Ising model on the triangular bilayer, with J₁, J₁′, J₂, W and h

The infinite triangular bilayer consists of the integer points (x, y, z) with z = 0 or 1, with metric R² = x² + xy + y² + z². Each site has a spin σ = ±1, and H = Σ J σᵢσⱼ + Σ W σᵢσⱼσₖ − Σ h σᵢ, counting each pair once, with couplings labelled by symmetry class. W acts on every image of the right triangle (0,0,0), (1,0,0), (0,0,1) (6 per site).

class | R² | example | pairs per site
1 | 1 | (0,0,0) to (1,0,0), Δz = 0 | 3
1′ | 1 | (0,0,0) to (0,0,1), Δz = ±1 | 1/2
2 | 2 | (0,0,0) to (1,0,1) | 3

Bound the ground-state energy per site, E₀, for (J₁, J₁′, J₂, W, h) = (3, 2, 1, −1, 10), (3, −3, 1, 1, 3) and (12, 11, 6, 1, 4).

With spatial averages M = ⟨σ⟩, C = ⟨σᵢσⱼ⟩ and T = ⟨σᵢσⱼσₖ⟩, the energy per site is E = 3J₁C₁ + (1/2)J₁′C₁′ + 3J₂C₂ + 6WT − hM. An inequality that holds in every state of a small cluster can be averaged over all the cluster's symmetry images. That makes it a linear constraint on these moments in any configuration, periodic or not. Below, a, b, c, … are the values on a cluster's sites, in order, and brackets give the classes of their pairs. Each step adds a constraint that the last optimum violates, and minimizes E again. The steps were picked from a wider search, with the final certificate known.

For (3, 2, 1, −1, 10), E = −10M + 9C₁ + C₁′ + 3C₂ − 6T. Term by term, E ≥ −29 at the moments (M, C₁, C₁′, C₂, T) = (1, −1, −1, −1, 1).
On the pair a (0,0,0), b (1,0,0) [in class 1], L₁ = ⟨(1−a)(1−b)⟩ = 1 − 2M + C₁ ≥ 0. It was −2 at the last optimum; now linear programming gives E ≥ −19 at (0, −1, −1, −1, 1).
On the triangle a (0,0,0), b (0,1,0), c (1,0,1) [ab in class 1; ac, bc in 2], ⟨(a+b+c)²⟩ = 3 + 2C₁ + 4C₂ ≥ 1, as the sum is odd, so L₂ = 1 + C₁ + 2C₂ ≥ 0. It was −2; now E ≥ −16 at (0, −1, −1, 0, 1).
On (0,0,0), (1,0,0), (0,1,0) [all pairs in class 1], (a+b+c)² ≥ 1 gives L₃ = 1 + 3C₁ ≥ 0. It was −2; now E ≥ −43/3 at (1/3, −1/3, −1, −1/3, 1).
On (0,0,0), (0,0,1) [in class 1′], L₄ = ⟨(1−a)(1−b)⟩ = 1 − 2M + C₁′ ≥ 0. It was −2/3; now E ≥ −41/3 at (1/3, −1/3, −1/3, −1/3, 1).
On (0,0,0), (1,0,0), (0,0,1) [ab in 1; ac in 1′; bc in 2; abc in T], L₅ = ⟨(1−a)(1−b)(1−c)⟩ = 1 − 3M + C₁ + C₁′ + C₂ − T ≥ 0. It was −2; now E ≥ −31/3 at (1/3, −1/3, 1, 1/3, 1).
On the sites of L₅, L₆ = ⟨(1+a)(1+b)(1−c)⟩ = 1 + M + C₁ − C₁′ − C₂ − T ≥ 0. It was −4/3; now E ≥ −25/3 at (1/3, −1/3, 1, −1/3, 1/3).
The certificate is E + 25/3 = (1/2)L₂ + (5/6)L₃ + 4L₅ + 2L₆ + (1 − C₁′), in which no term is negative. From above, a search of periodic cells suggests σ = −1 only where x − y ≡ 0 mod 3 (6-site cell). Per cell 12 of 18, 0 of 3 and 12 of 18 pairs are antiparallel, which matches the optimum, so E₀ = −25/3.
Relative to the ordering energy (a uniformly random configuration’s energy minus this one’s), 25/3, the gap went 248%, 128%, 92%, 72%, 64%, 24%, 0, and dropping one constraint reopens it to 8.0% (L₂), 8.0% (L₃), 64% (L₅) or 24% (L₆). For general couplings the multipliers are (6J₂ − 6W − h)/4 on L₂, (12J₁ − 6J₂ + 30W + h)/12 on L₃, (h − 6W)/4 on L₅, (−18W − h)/4 on L₆ and (6W + h − J₁′)/2 on (1 − C₁′). Varying h alone, the proof holds for 8 ≤ h ≤ 12.

For (3, −3, 1, 1, 3), E = −3M + 9C₁ − (3/2)C₁′ + 3C₂ + 6T. With L₁ to L₆, E ≥ −25/2 at (1/3, −1/3, 1, −1/3, −1).
On the sites of L₅, L₇ = ⟨(1+a)(1−b)(1−c)⟩ = 1 − M − C₁ − C₁′ + C₂ + T ≥ 0. It was −4/3; now E ≥ −21/2 at (1/3, −1/3, −1/3, −1/3, −1).
On the tetrahedron a (0,0,0), b (1,0,0), c (0,1,0), d (0,0,1), add these lines, whose means follow the arrows:
  −(b + c) → −2M
  2bc + ab + ac → 4C₁
  bd + cd → 2C₂
  abd + acd → 2T
Over 2⁴ states the least sum is −2, so L₈ = 1 − M + 2C₁ + C₂ + T ≥ 0. It was −4/3; now E ≥ −17/2 at (1/3, −1/3, 1, 1, −1).
On the sites of L₅, L₉ = ⟨(1−a)(1−b)(1+c)⟩ = 1 − M + C₁ − C₁′ − C₂ + T ≥ 0. It was −8/3, but (−1, −1/3, 1, −1/3, −1) still reaches −17/2.
On the sites of L₅, L₁₀ = ⟨(1+a)(1+b)(1+c)⟩ = 1 + 3M + C₁ + C₁′ + C₂ + T ≥ 0. It was −8/3; now E ≥ −13/2 at (−1/3, −1/3, 1, −1/3, −1/3).
The certificate is E + 13/2 = (1/4)L₇ + (7/2)L₈ + (3/2)L₉ + (3/4)L₁₀ + (1/2)(1 − C₁′). Take σ = +1 only where x − y ≡ 0 mod 3 (6-site cell). Per cell 12 of 18, 0 of 3 and 12 of 18 pairs are antiparallel, which matches the optimum, so E₀ = −13/2.
Relative to the ordering energy, 13/2, the gap went 92%, 62%, 31%, 31%, 0, and dropping one constraint reopens it to 6.2% (L₇), 62% (L₈), 31% (L₉) or 31% (L₁₀). The simpler choice of σ = −1 only where y + z ≡ 0 mod 2 (4-site cell) has moments (0, −1/3, −1, 1/3, 0), so the certificate's nonzero terms are L₇ = 8/3, L₈ = 2/3, L₉ = 4/3 and 1 − C₁′ = 2, and it lies (1/4)·(8/3) + (7/2)·(2/3) + (3/2)·(4/3) + (1/2)·2 = 6 above the lower bound.

For (12, 11, 6, 1, 4), E = −4M + 36C₁ + (11/2)C₁′ + 18C₂ + 6T. With L₁ to L₁₀, E ≥ −119/6 at (0, −1/3, −1/3, −1/3, 0).
On a (0,0,0), b (1,0,0), c (0,1,0), d (0,0,1), e (1,0,1) [ab, ac, bc, de in 1; ad, be in 1′; ae, bd, cd, ce in 2], ⟨(a+b+c+d+e)²⟩ = 5 + 8C₁ + 4C₁′ + 8C₂ ≥ 1, so L₁₁ = 1 + 2C₁ + C₁′ + 2C₂ ≥ 0. It was −2/3; now E ≥ −33/2 at (−1/6, −1/3, 1/3, −1/3, −1/6).
On a (0,0,0), b (1,0,0), c (0,1,0), d (0,0,1), e (1,0,1), add:
  a + b + d + e → 4M
  2(ab + ac + bc + de) → 8C₁
  2(ad + be) → 4C₁′
  2(ae + bd + cd + ce) → 8C₂
  abd + abe + ade + bde → 4T
Over 2⁵ states the least sum is −4, so L₁₂ = 1 + M + 2C₁ + C₁′ + 2C₂ + T ≥ 0. It was −1/3; now E ≥ −97/6 at (0, −1/3, 1/3, −1/3, 0).
The certificate is E + 97/6 = L₂ + (14/3)L₃ + 5L₈ + (9/2)L₁₁ + L₁₂. Take σ = −1 only at (0,0,0), (0,1,0), (0,0,1), with periods (1,1,0), (−1,2,0) (6-site cell). Per cell 12 of 18, 1 of 3 and 12 of 18 pairs are antiparallel, which matches the optimum, so E₀ = −97/6.
Relative to the ordering energy, 97/6, the gap went 23%, 2.1%, 0, and dropping one constraint reopens it to 4.1% (L₂), 45% (L₃), 21% (L₈), 6.2% (L₁₁) or 2.1% (L₁₂). As C₂ = −1/3 + (1/2)L₂ − (1/6)L₃, any configuration within ε of E₀ has −1/3 − (1/28)ε ≤ C₂ ≤ −1/3 + (1/2)ε.

The searches whose results were kept took 0.06 s, with candidate clusters and inequalities already listed.